Moment hierarchy for the spin-1/2 XYZ model on the triangle-decorated hexagonal close-packed lattice, J = (1, 1, 1, 1), η = 0.5, Δ = −0.3

Spins 1/2 with Pauli matrices X, Y, Z sit on the infinite hexagonal close-packed lattice with an extra site joined to both ends of every bond. Its 3D cell has 14 sites (A1, A2, B1 to B6, C1 to C6), and A1(1,0,0) is A1 shifted by (1,0,0) cells. Each cell's 36 bonds form four symmetry classes:
class 1, J₁ = 1: A1–A1(1,0,0), A1–A1(0,1,0), A1–A1(1,1,0), A2–A2(1,0,0), A2–A2(0,1,0), A2–A2(1,1,0) (original bonds, making sheets)
class 2, J₂ = 1: A1–B1, A1–B1(1,1,0), A1–B5, A1–B5(1,0,0), A1–B6, A1–B6(0,−1,0), A2–B2, A2–B2(0,−1,0), A2–B3, A2–B3(−1,0,0), A2–B4, A2–B4(−1,−1,0) (making sheets)
class 3, J₃ = 1: A1–A2, A1–A2(−1,0,0), A1–A2(0,1,0), A1–A2(0,0,−1), A1–A2(−1,0,−1), A1–A2(0,1,−1) (original bonds, making a connected net)
class 4, J₄ = 1: A1–C1(−1,0,−1), A1–C2, A1–C3(0,1,−1), A1–C4(0,0,−1), A1–C5(−1,0,0), A1–C6, A2–C1, A2–C2(0,−1,0), A2–C3, A2–C4, A2–C5, A2–C6 (making a connected net)
H = Σ J (XᵢXⱼ + η YᵢYⱼ + Δ ZᵢZⱼ) counts each bond once, with η = 0.5 and Δ = −0.3. Bound the ground-state energy per site, e.

Bounds and proved ranges are rounded outwards (lower ends down, upper ends up). Gaps and percentages come from the printed numbers.

Let x₁, x₂, x₃, x₄ be the means of ⟨XX⟩ over each class, y₁, y₂, y₃, y₄ those of ⟨YY⟩ over each class and z₁, z₂, z₃, z₄ those of ⟨ZZ⟩ over each class. Then e = (3/7)x₁ + (6/7)x₂ + (3/7)x₃ + (6/7)x₄ + (3/14)y₁ + (3/7)y₂ + (3/14)y₃ + (3/7)y₄ − (9/70)z₁ − (9/35)z₂ − (9/70)z₃ − (9/35)z₄. One bond splits into blocks with ZZ = −1 and 1, with levels −1.2, 1.8, −0.8, 0.2. Term by term, e ≥ −(18/7) × 1.2 > −3.0858.

Any state bounds e from above. These repeat a unit along the given cell vectors, perhaps with commuting or disjoint gates on top, so that interval arithmetic can evaluate them on the infinite lattice.
optimized unit | repeated by | e ≤
14 unentangled spins | (1,0,0) (0,1,0) (0,0,1) | −0.9673
14 spins with 36 commuting gates exp(−iθSᶻSᶻ), one a bond, in local axes | (1,0,0) (0,1,0) (0,0,1) | −0.9684
one 14-site cluster | (1,0,0) (0,1,0) (0,0,1) | −0.9680
one 14-site cluster joined by two 4-site gates | (1,0,0) (0,1,0) (0,0,1) | −0.9686

The matrix ⟨P†Q⟩ over any list of operators is positive semidefinite in every state. A ground state averaged over symmetries keeps its energy, so entries can be equated under translations and 24 point operations, and many vanish or coincide by spin symmetries and time reversal. Optimizing over the remaining entries, or moments, is a semidefinite program, whose dual certificate is verified in interval arithmetic. Lists are centred on A1, B1 and C1, with 1 included, and reach is the sum of an operator's sites' distances from the centre, in bonds. For example, with A1, A1(1,0,0), B1, A2 as sites 0 to 3, the matrix's real part includes
P \ Q | X₀ | X₁ | X₂ | iZ₀Y₂ | iZ₀Y₃
X₀ | 1 | x₁ | x₂ | y₂ | y₃
X₁ | x₁ | 1 | ⟨X₁X₂⟩ | 0 | 0
X₂ | x₂ | ⟨X₁X₂⟩ | 1 | −z₂ | 0
iZ₀Y₂ | y₂ | 0 | −z₂ | 1 | ⟨Y₂Y₃⟩
iZ₀Y₃ | y₃ | 0 | 0 | ⟨Y₂Y₃⟩ | 1

rung | operators added (how many at each centre) | moments | e ≥ | relative gap to −0.9686 | seconds
1 | X, Y, Z to reach 1 (75+9+9); H's own bond strings to reach 1 (72+6+6) | 99 | −1.3896 | 43% | 0.2
2 | H's own bond strings to reach 2 (180+9+9) | 1131 | −1.0216 | 5.5% | 2
3 | other Pauli strings on bonds to reach 1 (144+12+12) | 1131 | −1.0216 | 5.5% | 2
4 | X, Y, Z to reach 2 (531+129+129); other Pauli strings on bonds to reach 2 (360+18+18) | 3327 | −1.0142 | 4.7% | 30

Starting from rung 3's −1.0216, each group of operators is either dropped or extended by one shell, and the extensions' gains were used to choose rung 4:
operators | e ≥ if dropped | next reach (how many) | moments | e ≥ if extended
X, Y, Z | −1.0216 | 2 (531+129+129) | 2076 | −1.0160
H's own bond strings | −1.3896 | not run | – | –
other Pauli strings on bonds | −1.0216 | 2 (360+18+18) | 2382 | −1.0211
Dropping H's own bond strings costs most, 0.368 or 694% of that rung's gap. Of the extensions that were run, that of X, Y, Z gains most, 0.0056 or 11% of that rung's gap.

Rung 4 raises the −3.0858 found by hand to −1.0142, with a separate certificate that isn't printed. So −1.0142 ≤ e ≤ −0.9686. Minimizing and maximizing a mean under rung 3 and e ≤ −0.9686 bounds it too.
symmetry-averaged mean | rung 4, uncertified | best trial state | proved range
x₁ | −0.163 | 0.458 | −0.334 to 0.910
x₂ | −0.391 | −0.641 | −0.946 to −0.115
x₃ | −0.164 | 0.458 | not run
x₄ | −0.391 | −0.641 | not run
y₁ | −0.112 | −0.004 | not run
y₂ | −0.330 | −0.019 | not run
y₃ | −0.111 | −0.005 | not run
y₄ | −0.330 | −0.021 | not run
z₁ | −0.018 | 0.539 | not run
z₂ | −0.238 | 0.204 | not run
z₃ | −0.017 | 0.540 | not run
z₄ | −0.239 | 0.202 | −0.547 to 0.729
XX on A1–B2 (2 steps) | 0.296 | not run | no restriction
XX on A1–C5 (2 steps) | 0.296 | not run | −0.905 to 0.666

At other values of Δ, rung 3 and a state with commuting gates, its repeating unit and angles chosen afresh for each row, give these bounds, beside some of the rung's uncertified means:
Δ | e ≥ | e ≤ | relative gap | z₁ | z₂ | z₃ | z₄ | XX on A1–B2
−0.9 | −2.3344 | −2.3258 | 0.37% | 0.98 | 0.99 | 0.98 | 0.99 | 0.03
−0.7 | −1.8300 | −1.8145 | 0.85% | 0.96 | 0.97 | 0.96 | 0.97 | 0.05
−0.5 | −1.3471 | −1.3054 | 3.2% | 0.86 | 0.89 | 0.86 | 0.89 | 0.13
−0.1 | −1.1515 | −0.9663 | 19% | −0.16 | −0.30 | −0.16 | −0.30 | 0.42
0.1 | −1.2824 | −0.9853 | 30% | −0.16 | −0.30 | −0.16 | −0.30 | 0.42
0.5 | −1.5509 | −1.0630 | 46% | −0.18 | −0.32 | −0.18 | −0.32 | 0.42